How much do the electrons of the polonium atom repel?

The polonium atom has 84 electrons and a fixed nucleus, with H = Σᵢ(−½∇ᵢ² − 84/rᵢ) + W (continuum, nonrelativistic, atomic units), where W sums 1/rᵢⱼ over 3486 pairs. Bound ⟨W⟩ and ⟨Σ1/rᵢ⟩ in an exact ground state, of energy E.

Bounds are rounded outwards (lower ones down, upper ones up). The gap and percentages come from the printed numbers.

The Hartree–Fock determinant [Xe] 4f¹⁴ 5d¹⁰ 6s² 6p⁴ ³P gives E ≤ −20676. So for any number t, a lower bound L on H + tW gives, in the ground state, t⟨W⟩ ≥ L − E ≥ L + 20676. Smearing the 84 electrons to Gaussians of width s lowers their repulsion, and their difference from a screening charge (charges q shaped like exp(−r²/a²)) has a positive Coulomb energy. Dropping that square gives Onsager's inequality W ≥ Σᵢu(rᵢ) − D, with u(r) = maxₛ[Σq erf(r/√(a² + s²))/r − 1/(√(2π)s)] and D = ΣΣqq′/√(π(a² + a′²)). That leaves independent electrons, whose lowest levels we add up. At t = 0, (q, a) = (3.9, 0.026), (15.8, 0.097), (36.9, 0.31), (25.6, 0.98) gives D ≤ 8134.24 (the unrounded sum of self-energies near 233, 1027, 1752, 267 and cross terms near 692, 522, 115, 2025, 463, 1037). At a few radii, with one term for each Gaussian and the smeared electron's self-energy last, adding the terms as rounded:

r | best s | u(r) | screened charge 84 − ru
0.01 | 0.013 | 146 + 182 + 134 + 29 − 31 = 460 | 79.4
0.03 | 0.017 | 108 + 176 + 134 + 29 − 23 = 424 | 71.3
0.1 | 0.037 | 38.9 + 130.6 + 128.9 + 29.4 − 10.8 = 317.0 | 52.3
0.3 | 0.088 | 13.0 + 52.6 + 99.9 + 28.5 − 4.5 = 189.5 | 27.2
1 | 0.31 | 3.90 + 15.80 + 36.85 + 21.28 − 1.29 = 76.54 | 7.5
3 | 1.2 | 1.30 + 5.26 + 12.29 + 8.48 − 0.33 = 27.00 | 3.0

Lower bounds on the filled levels of −½∇² − 84/r + u are 1s² −3082.46, 2s² −527.58, 2p⁶ −510.39, 3s² −129.17, 3p⁶ −120.53, 3d¹⁰ −103.94, 4s² −30.41, 4p⁶ −26.49, 4d¹⁰ −19.11, 4f¹⁴ −8.99, 5s² −5.95, 5p⁶ −4.53, 5d¹⁰ −2.13, 6s² −1.07, 6p⁴ −0.78, so E ≥ −12905.70 − 8134.24 ≥ −21040. That gap, 364 or 1.8% of the upper bound's size, gets divided by t, so t can't be small, while a large t distorts the atom.

The ground state's kinetic energy is |E| (virial theorem), so rescaling it gives the sharper 2|E| − t⟨W⟩ ≤ 2√(|E||L|). As |E| − √(|E||L|) grows with |E| here, 20676 may stand for |E|. The table shows both versions.

t | L | ⟨W⟩, plain | ⟨W⟩, rescaled
−1 | −31611 | ≤ 10935 | ≤ 9779
−0.7 | −27888 | ≤ 10303 | ≤ 9534
−0.5 | −25656 | ≤ 9960 | ≤ 9424
−0.3 | −23634 | ≤ 9860 | ≤ 9531
−0.2 | −22706 | ≤ 10150 | ≤ 9913
−0.15 | −22264 | ≤ 10587 | ≤ 10391
−0.07 | −21592 | ≤ 13086 | ≤ 12944
0.07 | −20524 | ≥ 2171 | ≥ 2175
0.15 | −19984 | ≥ 4613 | ≥ 4652
0.2 | −19673 | ≥ 5015 | ≥ 5077
0.3 | −19102 | ≥ 5246 | ≥ 5350
0.5 | −18148 | ≥ 5056 | ≥ 5220
0.7 | −17372 | ≥ 4720 | ≥ 4925

At t = −0.5, with u and D multiplied by 0.5, (q, a) = (2.5, 0.02), (11, 0.068), (31.9, 0.19), (38.3, 0.45) gives 0.5D ≤ 5624.66 (the unrounded sum of self-energies near 62.3, 355, 1068, 650 and cross terms near 219, 236, 120, 981, 522, 1411) and, per electron, the lower bounds 1s² −3264.47, 2s² −669.05, 2p⁶ −659.29, 3s² −231.73, 3p⁶ −226.26, 3d¹⁰ −215.78, 4s² −103.69, 4p⁶ −100.69, 4d¹⁰ −94.97, 4f¹⁴ −86.96, 5s² −56.58, 5p⁶ −54.99, 5d¹⁰ −51.98, 5f⁶ −47.92, so H + tW ≥ −20030.68 − 5624.66 ≥ −25656. Hence ⟨W⟩ ≤ 2(20676 − √(20676 × 25656))/(−0.5) ≤ 9424.

At t = 0.3, with u and D multiplied by 1.3, (q, a) = (4.5, 0.028), (16.7, 0.11), (28.7, 0.35), (15.9, 1.1) gives 1.3D ≤ 7484.41 (the unrounded sum of self-energies near 375, 1315, 1221, 119 and cross terms near 971, 540, 95.4, 1916, 352, 580) and, per electron, the lower bounds 1s² −3017.48, 2s² −486.21, 2p⁶ −465.00, 3s² −107.18, 3p⁶ −97.25, 3d¹⁰ −78.42, 4s² −20.28, 4p⁶ −16.30, 4d¹⁰ −9.08, 5s² −1.89, 5p⁶ −0.79, 4f¹⁴ −0.02, 16 at the edge of the continuum −0.01, so H + tW ≥ −11617.56 − 7484.41 ≥ −19102. Hence ⟨W⟩ ≥ 2(20676 − √(20676 × 19102))/0.3 ≥ 5350.

So 5350 ≤ ⟨W⟩ ≤ 9424, around the determinant's 7828. The width is 52% of that value and 11 times the energy gap, and rescaling removed 12% of the plain interval. The virial theorem also gives 84⟨Σ1/rᵢ⟩ = ⟨W⟩ + 2|E|, so ⟨Σ1/rᵢ⟩ is between (5350 + 41352)/84 ≥ 555 and (9424 + 42080)/84 ≤ 614. The determinant has 2 × 83.5 + 2 × 19.7 + 6 × 19.7 + 2 × 7.7 + 6 × 7.6 + 10 × 7.6 + 2 × 3.4 + 6 × 3.3 + 10 × 3.2 + 14 × 2.9 + 2 × 1.5 + 6 × 1.4 + 10 × 1.1 + 2 × 0.5 + 4 × 0.4 ≈ 586, subshell by subshell. The ratio of repulsion to nuclear attraction, ⟨W⟩/(⟨W⟩ + 2|E|), lies between 0.112 and 0.186, where Thomas–Fermi theory has 1/7.